A ground-state bootstrap for a spin-½ chain with XIZ, XZX and Z terms

Each site n ∈ ℤ has a spin ½, with Pauli matrices Xₙ, Yₙ, Zₙ, and

H = Σₙ [−XₙZₙ₊₂ + 0.5 XₙZₙ₊₁Xₙ₊₂ − 1.5 Zₙ].

Without a trial state, bound ⟨Zₙ⟩ and the energy per site, e, in every translation-invariant ground state.

Bounds are rounded outwards (lower ones down, upper ones up). Widths and percentages come from the printed bounds.

A ground state is stationary and no local operator A can lower its energy, so ⟨[H, A]⟩ = 0 and ⟨A†[H, A]⟩ ≥ 0. Here

[H, Xₙ] = 2i(−1.5Yₙ − Xₙ₋₂Yₙ + 0.5Xₙ₋₁YₙXₙ₊₁),
[H, Yₙ] = 2i(1.5Xₙ + Xₙ₋₂Xₙ − ZₙZₙ₊₂ + 0.5Xₙ₋₂Zₙ₋₁Zₙ − 0.5Xₙ₋₁XₙXₙ₊₁ + 0.5ZₙZₙ₊₁Xₙ₊₂),
[H, Zₙ] = 2i(YₙZₙ₊₂ − 0.5Xₙ₋₂Zₙ₋₁Yₙ − 0.5YₙZₙ₊₁Xₙ₊₂).

A semidefinite program over locally translation-invariant density matrices on four spins gives only ⟨Zₙ⟩ ≥ −1. Each line adds one equation, or the real part of one inequality, rescaled and with its strings translated to the origin. It was picked for its gain and brevity, from up to 12 violated ones tried at that step. Its value at the previous optimum and the program's new bound follow. Any last steps that gained almost nothing are left out.
- A = X₁X₂ + iX₁Y₂ + iY₁X₂: ⟨4X₁ − 15Z₁ − 2X₁Z₂ + 6Z₁Z₂ − 2X₁X₃ − 8X₁Z₃ − 2X₁Z₄ + 3X₁Z₂X₃ + 2X₁Z₂Z₃ + 2X₁Z₃Z₄⟩ ≤ −6 (was 21.00), and now ⟨Zₙ⟩ ≥ −0.363.
- A = Y₁: ⟨3X₁ + 2X₁X₃ − 2Z₁Z₃ − X₁X₂X₃ + X₁Z₂Z₃ + Z₁Z₂X₃⟩ = 0 (was −0.44), and now ⟨Zₙ⟩ ≥ −0.348.
- A = Y₁X₂: ⟨2X₁X₂ − 3Y₁Y₂ − 2X₁Y₂Y₃ − 2Z₁X₂Z₃ + 2X₁X₃X₄ + X₁Z₂Z₃X₄⟩ = 0 (was −0.33), and now ⟨Zₙ⟩ ≥ −0.343.
- A = 2X₁X₂ + iX₁Y₂ + iY₁X₂: ⟨4X₁ − 12Z₁ − X₁Z₂ + 6Z₁Z₂ − 2X₁X₃ − 7X₁Z₃ − X₁Z₄ + 3X₁Z₂X₃ + 2X₁Z₂Z₃ + 2X₁Z₃Z₄⟩ ≤ −6 (was −5.85), and now ⟨Zₙ⟩ ≥ −0.338.

Starting afresh from ⟨Zₙ⟩ ≤ 1:
- A = Y₁: ⟨3X₁ + 2X₁X₃ − 2Z₁Z₃ − X₁X₂X₃ + X₁Z₂Z₃ + Z₁Z₂X₃⟩ = 0 (was −2.00), and now ⟨Zₙ⟩ ≤ 0.945.
- A = Y₁X₂: ⟨2X₁X₂ − 3Y₁Y₂ − 2X₁Y₂Y₃ − 2Z₁X₂Z₃ + 2X₁X₃X₄ + X₁Z₂Z₃X₄⟩ = 0 (was −0.51), and now ⟨Zₙ⟩ ≤ 0.942.

Starting afresh from e ≤ 1.860:
- A = 2X₁X₂ + iX₁Y₂: ⟨4X₁ − 15Z₁ + 6Z₁Z₂ − 2X₁X₃ − 11X₁Z₃ + 5X₁Z₂X₃ + 4X₁Z₃Z₄⟩ ≤ −6 (was 26.65), and now e ≤ 0.052.
- A = Y₂ − iZ₁X₂ + Z₁Y₂: ⟨4X₁ − 3Z₁ + 4X₁Z₂ − 6Z₁Z₂ + 2X₁X₃ − 14X₁Z₃ + 7X₁Z₂X₃ − 4Z₁X₂Z₄ − 2X₁Z₂X₃Z₄ + 2Z₁X₂Z₃X₄⟩ ≤ −6 (was 2.98), and now e ≤ −0.005.
- A = 2X₁X₂ + iX₁Y₂ + iY₁X₂: ⟨4X₁ − 12Z₁ − X₁Z₂ + 6Z₁Z₂ − 2X₁X₃ − 7X₁Z₃ − X₁Z₄ + 3X₁Z₂X₃ + 2X₁Z₂Z₃ + 2X₁Z₃Z₄⟩ ≤ −6 (was −5.62), and now e ≤ −0.049.

The state may be averaged over complex conjugation and over the Pauli strings that commute with H, which settles many equations. With the remaining ones that fit the window (for single strings A within it), and the inequalities of all A on k adjacent spins, the bounds are as follows. Widths are those of e, relative to the estimate |e| ≈ 1.76211 from the trial state below.

spins | k | equations | ⟨Zₙ⟩ | e | width / |e| | time
3 | 1 | 1 | −0.374 to 0.944 | −1.865 to 0.001 | 106% | 0.09 s
4 | 2 | 5 | −0.034 to 0.940 | −1.860 to −0.736 | 64% | 0.2 s
5 | 3 | 22 | 0.818 to 0.903 | −1.768 to −1.707 | 3.5% | 2 s
6 | 3 | 92 | 0.827 to 0.902 | −1.766 to −1.710 | 3.2% | 30 s

A matrix-product state of bond dimension 32 has ⟨Zₙ⟩ = 0.8839 and proves e ≤ −1.76211. On five spins:

conditions | ⟨Zₙ⟩
equations only | −0.903 to 0.903
equations, k = 1 | −0.146 to 0.903
equations, k = 2 | 0.603 to 0.903
equations, k = 3 | 0.818 to 0.903
e ≤ −1.76211 only | 0.795 to 0.922
equations, k = 3, e ≤ −1.76211 | 0.860 to 0.887

The interval from commutators, of width 0.085, is 1.5 times narrower than the one from the trial energy, of width 0.127. On five spins positivity alone gives e ≥ −1.778, and commutators raise that to −1.768, closing about 63% of its gap to −1.76211. Without a trial state, the best bounds are 0.827 ≤ ⟨Zₙ⟩ ≤ 0.902 and −1.766 ≤ e ≤ −1.710. They come from the first table's row for six spins. The programs' certificates are not printed.